A renormalized lower bound for the spin-1 XY chain with a field along z and biquadratic exchange

Each site n ∈ ℤ has a spin Sₙ of length 1 (ħ = 1), and

H = Σₙ [−SˣₙSˣₙ₊₁ − 0.25 SʸₙSʸₙ₊₁ − 2 Sᶻₙ + (Sₙ·Sₙ₊₁)²].

Bound the ground-state energy per site, e, by consistent marginals that a matrix-product tensor compresses.

Bounds are rounded outwards (lower ones down, upper ones up). Gaps come from the printed numbers.

Take the matrix-product state with A(+) = [[20, 0], [0, 7]], A(0) = [[0, −7], [−7, 0]] and A(−) = [[1, 0], [0, 2]]. On the entries 11, 12, 22 of a symmetric M, its transfer map M → ΣAMAᵀ is [[401, 0, 49], [0, 191, 0], [49, 0, 53]], with leading eigenvalue 227 + √32677 ≈ 407.77. Contracting with the fixed point [[0.879, 0], [0, 0.121]] (shown rounded) on both sides gives ⟨SˣₙSˣₙ₊₁⟩ = 0.14307, ⟨SʸₙSʸₙ₊₁⟩ = −0.09694, ⟨Sᶻₙ⟩ = 0.96225 and ⟨(Sₙ·Sₙ₊₁)²⟩ = 1.00053, so e ≤ −1.0428. Bond dimension χ = 16 gives e ≤ −1.043193. The best product state found has −1.000000, which puts the correlation energy at about 0.043193. Gaps to −1.043193, in brackets below, are fractions of that.

Minimizing the energy over density matrices of a window whose left and right marginals agree gives e ≥ −1.081 on 2 sites (88%), −1.057 on 3 (32%), −1.0487 on 4 (13%) and −1.0456 on 5 (5.6%), the last in 2 s.

Beyond four sites, keep only ω = (1⊗W⊗1)ρ(1⊗W⊗1)ᵀ, of side 9χ², where W sends the inner spins to the product of their matrices: ++ → [[400, 0], [0, 49]], +0 → [[0, −140], [−49, 0]], +− → [[20, 0], [0, 14]], 0+ → [[0, −49], [−140, 0]], 00 → [[49, 0], [0, 49]], 0− → [[0, −14], [−7, 0]], −+ → [[20, 0], [0, 14]], −0 → [[0, −7], [−14, 0]], −− → [[1, 0], [0, 4]], and so on. If R and L multiply in one more spin's matrix on the right and on the left, the next length's ω′ ⪰ 0 has tr_right ω′ = (1⊗R)ω(1⊗R)ᵀ and tr_left ω′ = (L⊗1)ω(L⊗1)ᵀ. The state is also averaged over the rotation by π about z, which the four-site ρ must respect. The true state meets all these conditions whatever the tensor, so each entry below is a lower bound on e. A column ends when it stalls, closes the gap or grows costly.

sites | side of ρ | the tensor above | a χ = 3 tensor with energy −1.043177
6 | 729 | −1.0443 (2.6%), 0.2 s | −1.0443 (2.6%), 1 s
8 | 6561 | −1.04344 (0.57%), 0.4 s | −1.04344 (0.57%), 4 s
12 | 3¹² | −1.043217 (0.056%), 0.8 s | −1.043215 (0.051%), 10 s
16 | 3¹⁶ | −1.043205 (0.028%), 1 s | −1.043202 (0.021%), 16 s
24 | 3²⁴ | −1.043204 (0.025%), 2 s | −1.043202 (0.021%), 28 s
32 | 3³² | −1.043204 (0.025%), 3 s | not run

Compression leaves a gap of 0.000009 at best in this table, 267 times smaller than the 0.002407 of five full sites. A random χ = 2 tensor gives −1.04362 (0.99%) on 12 sites. Altogether −1.043202 ≤ e ≤ −1.043193. The lower bound comes from the table's entry for 24 sites and χ = 3, and the upper from the state with χ = 16, by separate certificates that are not printed.

uncertified mean | optimum on 24 sites, χ = 3 | a trial state of large χ
SˣₙSˣₙ₊₁ | 0.1363 | 0.1362
SʸₙSʸₙ₊₁ | −0.0932 | −0.0932
Sᶻₙ | 0.9654 | 0.9654
(Sₙ·Sₙ₊₁)² | 1.0005 | 1.0005